Glauber dynamics of the Ising antiferromagnet on the star lattice 3.12.12

Every site of the star lattice 3.12.12 (each site has 2 triangle bonds and 1 linking bond) has a spin + or −. A configuration's weight has a factor 1/2 per triangle bond with equal spins and 1/3 per linking bond with equal spins. At rate 1 each site is redrawn given the rest. Bound the generator's least nonzero decay rate Δ, for all large periodic systems whose sides are multiples of 6 cells.

All bounds and ranges are rounded outwards (lower limits down, upper ones up). The percentage width comes from the printed bounds.

Dobrushin's bound. A one-site difference between two coupled copies heals at rate 1. It spreads to a neighbour no faster than its influence, the total variation by which it changes that neighbour's law. So Δ ≥ 1 − Σ influence. Throughout, outside neighbours are treated as independent, even if shared or adjacent, which only adds cases. A site's law, as one neighbour (the partner) changes, with one row for each value of its odds:
other neighbours | odds +:− without the partner | P(+) if the partner is +, − | influence
triangle bond:
triangle +, linking + | 1:6 | 1/13, 1/4 | 9/52
triangle +, linking − | 3:2 | 3/7, 3/4 | 9/28
triangle −, linking + | 2:3 | 1/4, 4/7 | 9/28
triangle −, linking − | 6:1 | 3/4, 12/13 | 9/52
linking bond:
triangle ++ | 1:4 | 1/13, 3/7 | 32/91
triangle +− | 1:1 | 1/4, 3/4 | 1/2
triangle −− | 4:1 | 4/7, 12/13 | 32/91
Here 1 − (2·9/28 + 1·1/2) is −1/7, so it fails.

Pairs. Minus the generator is a sum H of projectors hₓ = 1 − (conditional average over site x), which commute unless adjacent, so H² ≥ H + Σ{h,h′} over bonds. Also {h,h′} ≥ −c(h + h′), with c the two sites' maximal correlation given the rest. The largest distinct values:
bond | their odds without each other | joint weights | c²
triangle | 3:2, 3:2 | [[9,12], [12,4]] | 108²/(21·16·21·16) = 81/784
linking | 1:1, 1:1 | [[1,3], [3,1]] | 8²/(4·4·4·4) = 1/4
So the largest c on each bond equals the largest influence, and this gains nothing on Dobrushin.

The coefficient of h may depend on the other sites, which h leaves alone. An exact check shows {h,h′} + ah + a′h′ ≥ 0 with these a, listed by the site's odds without its partner, for partner +, −:
linking bond: 1:4 → 0.432, 0.341; 4:1 → 0.341, 0.432; 1:1 → 0.501, 0.501
triangle bond: 1:6 → 0.277, 0.163; 3:2 → 0.322, 0.322; 2:3 → 0.322, 0.322; 6:1 → 0.163, 0.277
Over its bonds, a site's a add up to 0.432 + 2·0.277 = 0.986 amid triangle ++, linking +; 0.341 + 2·0.322 = 0.985 amid triangle ++, linking −; 0.501 + 0.163 + 0.322 = 0.986 amid triangle +−, linking +; 0.501 + 0.322 + 0.163 = 0.986 amid triangle +−, linking −; 0.341 + 2·0.322 = 0.985 amid triangle −−, linking +; 0.432 + 2·0.277 = 0.986 amid triangle −−, linking −. The largest possible sum is 0.986, so Δ ≥ 0.014.

Clusters. A semidefinite program shares the products in H² among the bonds and the connected sets of k sites, so that each set's Σb{h,h′} + Σah is ≥ 0 for every boundary. Then Δ ≥ 1 − Σa, summed over the sets that contain a site.
k | shapes | boundary cases | Δ ≥ (each a constant) | Δ ≥ (each a depends on the neighbours) | unknowns in the latter | seconds
2 | 2 | 16 | fails (≈ −0.14) | 0.0161 | 14 | 0.03
3 | 2 | 44 | 0.224 | 0.292 | 46 | 0.09
4 | 3 | 82 | 0.272 | 0.306 | 76 | 0.6
5 | 3 | 148 | 0.287 | 0.309 | 125 | 6
Without the positive products of non-neighbours, k = 5 gives 0.302.

Upper bound. Δ ≤ ⟨H²⟩/⟨H⟩ for any test function. Take Σεₓuₓ, with u = 1, −1 on +, − and ε having phases in multiples of π/3 whose differences have mean cosine −1/2 on triangle bonds and −1 on linking bonds (averaging over the pattern's symmetric images gives every such bond that mean). With dₓ = hₓuₓ, the ratio is 1 + 2Σ_bonds Re(ε*ε′)⟨dd′⟩/Σ_sites |ε|²⟨d²⟩. Each average lies between its extremes over all boundary conditions of a surrounding patch:
patch | ⟨d²⟩ | ⟨dd′⟩ triangle | ⟨dd′⟩ linking | Δ ≤
6 sites (0.01 s) | 0.606 to 0.708 | 0.147 to 0.177 | 0.256 to 0.317 | 0.431
10 sites (0.02 s) | 0.646 to 0.675 | 0.15 to 0.162 | 0.281 to 0.303 | 0.362
14 sites (0.04 s) | 0.658 to 0.668 | 0.153 to 0.158 | 0.287 to 0.3 | 0.342
20 sites (0.8 s) | 0.661 to 0.666 | 0.154 to 0.156 | 0.292 to 0.296 | 0.331
Per cell, the last is 1 + (−6·0.154 − 6·0.292)/(6·0.666). So 0.309 ≤ Δ ≤ 0.331, a width of 6.6% of the upper bound.